Consistent marginals for the spin-(½, 2) Heisenberg asymmetric sawtooth chain with single-ion anisotropy

Each cell n ∈ ℤ has spins aₙ and bₙ of lengths ½ and 2 (ħ = 1), and

H = Σₙ [−aₙ·bₙ + 2 bₙ·aₙ₊₁ + aₙ·aₙ₊₁ + 0.5 (bᶻₙ)²].

Bound the ground-state energy per cell, e, by requiring a cluster's density matrix to look translation invariant.

Gaps and percentages come from the printed, rounded numbers, unless stated otherwise.

On the consecutive sites b₁, a₂, b₂, a₃, b₃ (written b₁…b₃), sharing each term equally among its copies gives

K = −(1/2) (a₂·b₂ + a₃·b₃) + b₁·a₂ + b₂·a₃ + a₂·a₃ + (1/6) [(bᶻ₁)² + (bᶻ₂)² + (bᶻ₃)²],

whose translates add up to H. The lowest sectors of K begin at −3.6683 for total Sᶻ = 0 (74 states), −3.582 for ±1 (70) and −3.327 for ±2 (58). So e ≥ −3.6683 (bounds are verified and rounded outwards). Averaged over translations, the true state has the same reduced density matrix (marginal) on b₁a₂b₂ and b₂a₃b₃, and minimizing ⟨K⟩ under that condition raises the bound to −3.5908. To see what matters, each row below requires one more operator to have the same mean on all its copies in the cluster. Each was picked for its gain and simplicity, from up to 13 tried at that step.

operator | copies' means in the previous optimal density matrix | e ≥ | part of the full gain so far | lost if only this row is dropped (from unrounded values)
(bᶻₙ)² | 0.58, 0.72, 0.33 | −3.6188 | 64% | 0.7%
bˣₙbˣₙ₊₁ + bʸₙbʸₙ₊₁ | −3.67, −3.91 | −3.6166 | 67% | 7%
aᶻₙbᶻₙ | 0.013, −0.007 | −3.6153 | 68% | 7%
aₙ·bₙ | 0.867, 0.849 | −3.6141 | 70% | 18%
bₙ·aₙ₊₁ | −1.409, −1.384 | −3.6047 | 82% | 14%
bˣₙaˣₙ₊₁(bᶻₙ₊₁)² + bʸₙaʸₙ₊₁(bᶻₙ₊₁)² | −0.704, −0.679 | −3.6009 | 87% | 3%
bᶻₙbᶻₙ₊₁ | −0.195, −0.225 | −3.5993 | 89% | 2%

The multipliers of these conditions add terms that cancel between translates. Rounded, they give the certificate

K′ = 0.24 a₂·b₂ − 1.24 a₃·b₃ + 0.42 b₁·a₂ + 1.58 b₂·a₃ + a₂·a₃ + 0.18 (bᶻ₁)² + 0.04 (bᶻ₂)² + 0.28 (bᶻ₃)² + 0.1 (bˣ₁bˣ₂ + bʸ₁bʸ₂) − 0.1 (bˣ₂bˣ₃ + bʸ₂bʸ₃) + 0.3 aᶻ₂bᶻ₂ − 0.3 aᶻ₃bᶻ₃ − 0.22 [bˣ₁aˣ₂(bᶻ₂)² + bʸ₁aʸ₂(bᶻ₂)²] + 0.22 [bˣ₂aˣ₃(bᶻ₃)² + bʸ₂aʸ₃(bᶻ₃)²] + 0.1 bᶻ₁bᶻ₂ − 0.1 bᶻ₂bᶻ₃.

The lowest sectors of K′ begin at −3.59993 for total Sᶻ = 0, −3.598 for ±1 and −3.545 for ±2. So e ≥ −3.6000. The last row's −3.5993 uses the multipliers before rounding, and the full −3.5908 uses all the conditions, in separate certificates.

Matrix-product states of bond dimension χ give e ≤ −3.468 (χ = 2), −3.519 (χ = 4), −3.52699 (χ = 8) and −3.528 (χ = 16 to 32). The best product state found has −2.843, so the correlation energy is about 0.685. The table's three lower bounds impose no condition, equal means for the terms of H, and equal marginals. The gap from the third to −3.528 is given relative to the correlation energy.

best cluster tried of each length | states | no condition | terms of H | marginals | gap | time
a₁b₁a₂ | 20 | −3.959 | −3.959 | −3.959 | 63% | 0.05 s
a₁…b₂ | 100 | −3.823 | −3.723 | −3.723 | 28% | 0.1 s
b₁…b₃ | 500 | −3.6683 | −3.618 | −3.5908 | 9.2% | 0.7 s
b₁…a₄ | 1000 | −3.626 | −3.592 | −3.581 | 7.7% | 3 s

Hence −3.581 ≤ e ≤ −3.528. The lower bound comes from the marginals on b₁…a₄, by a separate certificate that is not printed. On b₁…a₄, operators outside H close 17% of the gap left at −3.592.

uncertified mean | optimum on 5 spins | on 6 | trial state
aₙ·bₙ | 0.862 | 0.859 | 0.828
bₙ·aₙ₊₁ | −1.397 | −1.400 | −1.398
aₙ·aₙ₊₁ | −0.240 | −0.235 | −0.223
(bᶻₙ)² | 0.611 | 0.628 | 0.637
bˣₙbˣₙ₊₁ + bʸₙbʸₙ₊₁ | −3.767 | −3.749 | −3.542
aᶻₙbᶻₙ | 0.003 | 0.008 | 0.004
bˣₙaˣₙ₊₁(bᶻₙ₊₁)² + bʸₙaʸₙ₊₁(bᶻₙ₊₁)² | −0.716 | −0.736 | −0.745
bᶻₙbᶻₙ₊₁ | −0.202 | −0.206 | −0.157

The optimum has entropy 1.21 bits on b₁…b₃ but 1.92 on b₁a₂b₂, a drop that no translation-invariant state can have. On b₁…a₄ the drop is 0.58 bits.

With coefficient g on O = (bᶻₙ)², equal marginals within b₁…b₃ and freshly optimized trial states with χ ≤ 16 give:

g | e ≥ | e ≤ | product state | gap | ⟨O⟩ at the optimum | in the trial state
0.25 | −3.761 | −3.705 | −3.027 | 8.3% | 0.772 | 0.810
0.5 | −3.5908 | −3.528 | −2.843 | 9.2% | 0.611 | 0.637
0.75 | −3.450 | −3.380 | −2.685 | 10% | 0.529 | 0.554
1 | −3.325 | −3.248 | −2.547 | 11% | 0.475 | 0.501
1.5 | −3.108 | −3.017 | −2.308 | 13% | 0.398 | 0.429